Weighted cluster bounds for the Hubbard model on a chain with four-rings and five sites per cell at n = 1

Spin-½ electrons move on an infinite one-dimensional lattice with sites A, B, C, D and E in each cell. Each cell's bonds, with the far end's cell offset in brackets, are of four types:
  α: A–B
  β: B–C, B–D
  γ: C–E, D–E
  δ: B–E(1)
Coordination numbers are 1 for A, 4 for B, 2 for C and D, and 3 for E.

  H = −Σ_bonds t T_ij + Σ_sites (U/2) q_i²,

with T_ij = Σ_σ (c†_iσ c_jσ + h.c.) and q_i = n_i − 1. Here t = 1 and U = 5. There is n = 1 electron per site, and e is the ground-state energy per site. How well do clusters of 2 to 8 sites, and stars, bound e from below?

Bounds are rounded outwards (lower ones down, upper ones up), and levels are rounded down unless marked “about”. Unless stated otherwise, gaps and percentages come from the printed numbers.

Single bonds. Sharing each site's terms equally among its bonds writes H as a sum of two-site operators h.
  α, 1 per cell (1 = A, 2 = B): h = −T_12 + 2.5 q_1² + 0.625 q_2². With N = 0 to 4 electrons the lowest levels are 3.125, 1.5625 − 0.0625√481 ≥ 0.1917, 1.5625 − 0.0625√1649 ≥ −0.9755, 1.5625 − 0.0625√481 ≥ 0.1917 and 3.125.
  β, 2 per cell (1 = B, 2 = C): h = −T_12 + 0.625 q_1² + 1.25 q_2². The levels are 1.875, 0.9375 − 0.0625√281 ≥ −0.1102, 0.9375 − 0.0625√1249 ≥ −1.2714, 0.9375 − 0.0625√281 ≥ −0.1102 and 1.875.
  γ, 2 per cell (1 = C, 2 = E): h = −T_12 + 1.25 q_1² + (5/6) q_2². The levels are 25/12, 25/24 − (1/24)√601 ≥ 0.0201, 25/24 − (1/24)√2929 ≥ −1.2134, 25/24 − (1/24)√601 ≥ 0.0201 and 25/12.
  δ, 1 per cell (1 = B, 2 = E): h = −T_12 + 0.625 q_1² + (5/6) q_2². The levels are 35/24, 35/48 − (1/48)√2329 ≥ −0.2763, −1.3997, 35/48 − (1/48)√2329 ≥ −0.2763 and 35/24.
The minima add, so e ≥ [−0.9755 + 2 × (−1.2714) + 2 × (−1.2134) − 1.3997]/5 ≥ −1.4690.

Stars. Give each site its own terms and half of each of its bonds. Its neighbours then enter through a single orbital 2, with hopping ½√(Σt²).
  A: Σt² = 1², so h = −0.5 T_12 + 2.5 q_1², with lowest level 1.25 − 0.25√41 ≥ −0.3508 at N = 2.
  B: Σt² = 4 × 1², so h = −T_12 + 2.5 q_1², with lowest level 1.25 − 0.25√89 ≥ −1.1085 at N = 2.
  C and D: Σt² = 2 × 1², so h = −√0.5 T_12 + 2.5 q_1², with lowest level 1.25 − 0.25√57 ≥ −0.6375 at N = 2.
  E: Σt² = 3 × 1², so h = −√0.75 T_12 + 2.5 q_1², with lowest level 1.25 − 0.25√73 ≥ −0.8861 at N = 2.
So e ≥ [−0.3508 − 1.1085 + 2 × (−0.6375) − 0.8861]/5 ≥ −0.7241.

Upper bounds come from trial states. Uncorrelated sites, filled at random so as to minimize just the on-site terms, have energy 0. A Hartree–Fock state in a doubled cell (local spins up to 0.46, hardly any net spin) gives e ≤ −0.4361. Matrix-product states of bond dimension 16, 40 and 100 give e ≤ −0.5024, −0.5042 and −0.5045. A gap is the distance from a lower bound to −0.5045, relative to the energy 0.5045 gained over the uncorrelated sites.

Anderson's clusters. Averaging a ground state over the lattice's symmetries keeps its energy and gives equivalent terms equal means. The equivalent sites are C ~ D. So if a cluster operator h has the same total coefficient, for each type of term, as one cell of H, then 5e = ⟨h⟩, which is at least the lowest level λ of h over all sectors of particle number and Sᶻ. Particle–hole symmetry makes a chemical potential unnecessary. A cluster's means refer to the lowest state of h, or to a mixture if there are several. Several clusters (I, II, …) may share h, and then their λ add. In equal sharing, each of them counts once for every symmetric copy that it has per cell. The table gives the lower bound on e when each total is shared equally, and when the shares are optimized. Sites are named by position, so B1 is site B of cell 1.
row | sites | shape | bonds | largest sector | equal weights | optimized | gap | seconds
(a) | A0 B0 C0; B0 C1 E1 | path; path | 1α 1β; 1γ 1δ | 9 | −1.0542 | −1.0069 | 99.6% | <0.1
(b) | B0 C0 E0; A0 B0 E1 | path; path | 1β 1γ; 1α 1δ | 9 | −0.9170 | −0.8992 | 78% | <0.1
(c) | A0 B0 C0 E0; A0 B0 C0 E1 | path; star | 1α 1β 1γ; 1α 1β 1δ | 36 | −0.9499 | −0.7957 | 58% | 0.2
(d) | A0 B0 C0 E0; B0 C1 D1 E1 | path; star | 1α 1β 1γ; 2γ 1δ | 36 | −0.9216 | −0.7698 | 53% | 0.2
(e) | A0 B0 C0 E0 E1 | tree | 1α 1β 1γ 1δ | 100 | −0.7789 | −0.7736 | 53% | 0.1
(f) | A0 B0 C0 D0 E0 E1 | 4-ring, two dangling sites | 1α 2β 2γ 1δ | 400 | −0.5901 | −0.5865 | 16% | 0.2
(g) | A0 B0 A1 B1 C1 D1 E1 | 4-ring, three dangling sites | 2α 2β 2γ 1δ | 1225 | −0.5904 | −0.5869 | 16% | 0.8
(h) | B0 A1 B1 C1 D1 E1 E2 | 4-ring, three dangling sites | 1α 2β 2γ 2δ | 1225 | −0.5954 | −0.5183 | 2.7% | 1
(i) | A0 B0 C0 D0 E0 C1 D1 E1 | 4-ring, four dangling sites | 1α 2β 4γ 1δ | 4900 | −0.5754 | −0.5399 | 7.0% | 4
(j) | A0 B0 A1 B1 C1 D1 E1 E2 | 4-ring, four dangling sites | 2α 2β 2γ 2δ | 4900 | −0.5883 | −0.5179 | 2.7% | 9
With equal weights (c), (d), (g) and (h) each lose to some smaller cluster. Optimized, (h) with 7 sites beats every equal-weight row.

Number the sites as listed, from 1. Row (a) has bonds α 12, β 23 in I and γ 23, δ 13 in II. Its optimized weights round to
  h on I = −T_12 − 2 T_23 + 2.5 q_1² + 2.59 q_2² + 2.38 q_3².
  h on II = −2 T_23 − T_13 − 0.09 q_1² + 2.62 q_2² + 2.5 q_3².
With 0, 1, 2, … electrons the lowest levels are about 7.47, 2.73, −0.68, −2.433, −0.68, 2.73, 7.47 on I; 5.03, 0.36, −2.598, −2.602, −2.598, 0.36, 5.03 on II. The proved minima give e ≥ [−2.4330 − 2.6020]/5 = −1.0070. A separate certificate, not shown, has less rounded coefficients, and its own minima over all particle numbers give −1.0069.

Row (d) has bonds α 12, β 23, γ 34 in I and γ 24 34, δ 14 in II. Its optimized weights round to
  h on I = −T_12 − 2 T_23 − 0.83 T_34 + 2.5 q_1² + 1.92 q_2² + 5 q_3² − 0.19 q_4².
  h on II = −1.17(T_24 + T_34)/2 − T_14 + 0.58 q_1² + 2.69 q_4².
The levels are about 9.23, 3.10, −0.54, −2.434, −2.436, −2.434, −0.54, 3.10, 9.23 on I; 3.27, −0.0009, −1.34, −1.413, −1.413, −1.413, −1.34, −0.0009, 3.27 on II. The proved minima give e ≥ [−2.4356 − 1.4135]/5 ≥ −0.7699. Keeping more decimals of the minima gives −0.7698.

Row (f) has bonds α 12, β 23 24, γ 35 45, δ 26. Its optimized weights round to
  h = −T_12 − 2(T_23 + T_24)/2 − 2(T_35 + T_45)/2 − T_26 + 2.5 q_1² + 2.5 q_2² + 5(q_3² + q_4²)/2 + 1.8 q_5² + 0.7 q_6².
The levels are about 12.50, 7.87, 3.89, 1.25, −0.75, −2.19, −2.932, −2.19, −0.75, 1.25, 3.89, 7.87, 12.50. The proved minimum gives e ≥ −2.9322/5 ≥ −0.5865.

Row (h) has bonds α 23, β 34 35, γ 46 56, δ 16 37. In its certificate, h is the sum over rows of the coefficient times the average of the operators.
operators | equal share | mean at equal shares (uncertified) | optimized coefficient, rounded
T_ij on δ bonds, total −1:
  T_16 | 1/2 | 0.64 | −0.48
  T_37 | 1/2 | 0.54 | −0.52
q_i² on B, total 2.5:
  q_1² | 1/2 | 0.06 | −0.05
  q_3² | 1/2 | 0.26 | 2.55
q_i² on E, total 2.5:
  q_6² | 1/2 | 0.23 | 2.53
  q_7² | 1/2 | 0.05 | −0.03
The terms that leave no choice add −T_23 − 2(T_34 + T_35)/2 − 2(T_46 + T_56)/2 + 2.5 q_2² + 5(q_4² + q_5²)/2.
The levels are about 12.50, 7.82, 3.73, 0.99, −0.93, −2.53, −2.591, −2.592, −2.591, −2.53, −0.93, 0.99, 3.73, 7.82, 12.50. The proved minimum gives e ≥ −2.5917/5 ≥ −0.5184. A separate certificate with less rounded coefficients gives −0.5183. Equal weights let ⟨q_3²⟩ exceed ⟨q_1²⟩ by 0.20, and the optimum brings both to about 0.22.

Reweighting (h) gains 0.0771, or 85% of its gap at equal weights. By the unrounded bounds of separate runs, reweighting only q_i² gives over 99% of that gain and only T_ij gives under 1%.

The gap 0.0138 of (h) splits among the terms of H by the difference of their uncertified means:
term | coefficient per site | mean in the bound | in the best trial state | part of the gap
T_ij on α bonds | −0.2 | 0.88793 | 0.94631 | −0.01168
T_ij on β bonds | −0.4 | 0.62240 | 0.59396 | 0.01138
T_ij on γ bonds | −0.4 | 0.78222 | 0.78646 | −0.00170
T_ij on δ bonds | −0.2 | 0.76621 | 0.60456 | 0.03233
q_i² on A | 0.5 | 0.09056 | 0.09299 | 0.00122
q_i² on B | 0.5 | 0.22008 | 0.20815 | −0.00597
q_i² on C and D | 1 | 0.12588 | 0.11850 | −0.00738
q_i² on E | 0.5 | 0.18638 | 0.17747 | −0.00446
These approximate parts add up to 0.01374.

Result: −0.5179 ≤ e ≤ −0.5045, a gap of 2.7%. The lower bound comes from row (j), by a separate certificate that is not shown. The best mean-field energy found, −0.4361, is too high by 0.0684 to 0.0818.